Ternary alloy on the pyrochlore lattice: how to share the energy among clusters

The infinite pyrochlore lattice has sites (0,0,0), (1,1,0), (1,0,1), (0,1,1), repeated with periods (2,2,0), (2,0,2) and (0,2,2), with metric R² = x² + y² + z². Each site holds an atom X, Y or Z. An X or Y has the energy −μ, and a pair of them has V, labelled by its symmetry class and species. Z has no energy.

class | R² | example | pairs per site
1 | 2 | (0,0,0) to (1,1,0) | 3
3 | 8 | (0,0,0) to (−2,2,0), no site at its midpoint | 3

Bound the ground-state energy per site, E₀, for (V₁_XX, V₁_YY, V₁_XY, V₃_XX, V₃_YY, V₃_XY, μ_X, μ_Y) = (5, 1, 1, 1, 1, 1, 11, 10), (4, 3, 2, 1, −1, −1, 7, 4) and (8, 9, 4, −3, 4, 3, 40, 31).

With θ and P the fractions of sites and of ordered pairs that hold those species, the energy per site is E = 3V₁_XX P₁_XX + 3V₁_YY P₁_YY + 6V₁_XY P₁_XY + 3V₃_XX P₃_XX + 3V₃_YY P₃_YY + 6V₃_XY P₃_XY − μ_X θ_X − μ_Y θ_Y. If a cluster's energy ε averages to E over its symmetry images, then E₀ ≥ min ε. Equal shares divide each coefficient by the number of such terms in the cluster. Optimized shares, from a linear program, move weight between terms that are congruent under the lattice's symmetries. Consistent marginals also allow differences of congruent products that are not in H, which average to zero too. Every bound is checked exactly on all states. The clusters need not be nested, and a site's letter also stands for its value.

sites | cluster | terms in θ_X, θ_Y, P₁_XX, P₁_YY, P₁_XY, P₃_XX, P₃_YY, P₃_XY | states up to symmetry
4 | a (2,−2,0), b (3,−1,0), c (0,0,0), d (1,1,0) | 4, 4, 2, 2, 4, 2, 2, 4 | 27
6 | a (1,1,0), b (2,2,0), c (1,0,1), d (3,2,1), e (2,0,2), f (3,1,2) | 6, 6, 6, 6, 12, 3, 3, 6 | 92
7 | a (0,0,0), b (1,1,0), c (2,2,0), d (1,0,1), e (0,1,1), f (2,0,2), g (0,2,2) | 7, 7, 9, 9, 18, 3, 3, 6 | 495

The 4-site cluster can be checked by hand. The table below lists its states up to symmetry, with their sums of the terms in θ_X, θ_Y, P₁_XX, P₁_YY, P₁_XY, P₃_XX, P₃_YY, P₃_XY, and their energies.
For (5, 1, 1, 1, 1, 1, 11, 10), equal shares for (θ_X, θ_Y, P₁_XX, P₁_YY, P₁_XY, P₃_XX, P₃_YY, P₃_XY) are (−11/4, −5/2, 15/2, 3/2, 3/2, 3/2, 3/2, 3/2), which gives ε₁ ≥ −11/2.
For (4, 3, 2, 1, −1, −1, 7, 4), equal shares are (−7/4, −1, 6, 9/2, 3, 3/2, −3/2, −3/2), which gives ε₂ ≥ −17/4.
For (8, 9, 4, −3, 4, 3, 40, 31), equal shares are (−10, −31/4, 12, 27/2, 6, −9/2, 6, 9/2), which gives ε₃ ≥ −105/4.

abcd | sums of its terms | 4ε₁ | 4ε₂ | 4ε₃
ZZZZ | 0, 0, 0, 0, 0, 0, 0, 0 | 0 | 0 | 0
ZZZX | 1, 0, 0, 0, 0, 0, 0, 0 | −11 | −7 | −40
ZZZY | 0, 1, 0, 0, 0, 0, 0, 0 | −10 | −4 | −31
ZZXX | 2, 0, 1, 0, 0, 0, 0, 0 | 8 | 10 | −32
ZZXY | 1, 1, 0, 0, 1, 0, 0, 0 | −15 | 1 | −47
ZZYY | 0, 2, 0, 1, 0, 0, 0, 0 | −14 | 10 | −8
ZXZX | 2, 0, 0, 0, 0, 1, 0, 0 | −16 | −8 | −98
ZXZY | 1, 1, 0, 0, 0, 0, 0, 1 | −15 | −17 | −53
ZXXZ | 2, 0, 0, 0, 0, 0, 0, 0 | −22 | −14 | −80
ZXXX | 3, 0, 1, 0, 0, 1, 0, 0 | 3 | 9 | −90
ZXXY | 2, 1, 0, 0, 1, 0, 0, 1 | −20 | −12 | −69
ZXYZ | 1, 1, 0, 0, 0, 0, 0, 0 | −21 | −11 | −71
ZXYX | 2, 1, 0, 0, 1, 1, 0, 0 | −20 | 0 | −105
ZXYY | 1, 2, 0, 1, 0, 0, 0, 1 | −19 | −3 | −30
ZYZY | 0, 2, 0, 0, 0, 0, 1, 0 | −14 | −14 | −38
ZYXX | 2, 1, 1, 0, 0, 0, 0, 1 | 4 | 0 | −45
ZYXY | 1, 2, 0, 0, 1, 0, 1, 0 | −19 | −9 | −54
ZYYZ | 0, 2, 0, 0, 0, 0, 0, 0 | −20 | −8 | −62
ZYYX | 1, 2, 0, 0, 1, 0, 0, 1 | −19 | −9 | −60
ZYYY | 0, 3, 0, 1, 0, 0, 1, 0 | −18 | 0 | −15
XXXX | 4, 0, 2, 0, 0, 2, 0, 0 | 28 | 32 | −100
XXXY | 3, 1, 1, 0, 1, 1, 0, 1 | 5 | 11 | −79
XXYY | 2, 2, 1, 1, 0, 0, 0, 2 | 6 | 8 | −4
XYXY | 2, 2, 0, 0, 2, 1, 1, 0 | −18 | 2 | −88
XYYX | 2, 2, 0, 0, 2, 0, 0, 2 | −18 | −10 | −58
XYYY | 1, 3, 0, 1, 1, 0, 1, 1 | −17 | −1 | −13
YYYY | 0, 4, 0, 2, 0, 0, 2, 0 | −16 | 8 | 32

For (5, 1, 1, 1, 1, 1, 11, 10), take species X at (0,0,0), (2,3,1), (3,1,2), (1,2,3); species Z at (1,1,0), (3,2,1), (2,0,2), (0,3,3); otherwise species Y, with periods (4,0,0), (0,4,0), (0,0,4) (16-site cell). Its moments (θ_X, θ_Y, P₁_XX, P₁_YY, P₁_XY, P₃_XX, P₃_YY, P₃_XY) are (1/4, 1/2, 0, 1/6, 1/6, 0, 1/6, 1/6), so E₀ ≤ −19/4. The table gives a lowest state of each cluster under equal shares, and its lower bounds. Gaps, in brackets, are relative to the ordering energy (a uniformly random configuration’s energy minus this one’s), −3 + 19/4 = 7/4. Consistent marginals gain nothing over optimized shares on these clusters. An entry “same” repeats the bound to its left.

sites | lowest state | equal | optimized
4 | ZXXZ | −11/2 (43%) | same
6 | ZXXZZX | −11/2 (43%) | same
7 | XYZYYXX | −16/3 (33%) | −19/4

So E₀ = −19/4. On 7 sites equal shares pick XYZYYXX, which, averaged over the cluster's symmetries, gives ⟨bʸ⟩ = 1 but ⟨cʸ⟩ = 0 (aˣ is 1 if a holds X, and otherwise 0), although these are congruent.

For (4, 3, 2, 1, −1, −1, 7, 4), take species X at (0,0,0), (1,0,5); species Y at (1,0,1), (0,2,2), (1,2,3), (0,0,4); otherwise species Z, with periods (2,0,2), (0,4,0), (−2,2,4) (12-site cell). Its moments are (1/6, 1/3, 0, 1/18, 1/18, 0, 1/6, 1/6), so E₀ ≤ −17/6. Gaps, in brackets, are relative to the ordering energy, −2/3 + 17/6 = 13/6. Consistent marginals gain nothing over optimized shares on these clusters.

sites | lowest state | equal | optimized
4 | ZXZY | −17/4 (65%) | same
6 | ZXXYYZ | −11/3 (38%) | same
7 | XZXZZYY | −43/7 (153%) | −23/8 (1.9%)

So −23/8 ≤ E₀ ≤ −17/6.

For (8, 9, 4, −3, 4, 3, 40, 31), take species Y where 5x + 3y + z ≡ 2 mod 12; species Z for 6, 10; otherwise species X (12-site cell). Its moments are (3/4, 1/12, 1/2, 0, 1/12, 3/4, 0, 0), so E₀ ≤ −76/3. Gaps, in brackets, are relative to the ordering energy, −13 + 76/3 = 37/3. Consistent marginals gain nothing over optimized shares on these clusters.

sites | lowest state | equal | optimized
4 | ZXYX | −105/4 (7.4%) | same
6 | ZXXXXY | −155/6 (4.1%) | same
7 | XZXZYXX | −706/21 (67%) | −76/3

So E₀ = −76/3. On 7 sites equal shares pick XZXZYXX, which gives ⟨bˣ⟩ = 0 but ⟨cˣ⟩ = 1.

The linear programs for the two largest clusters took 0.04 s on 6 sites and 0.2 s on 7 sites.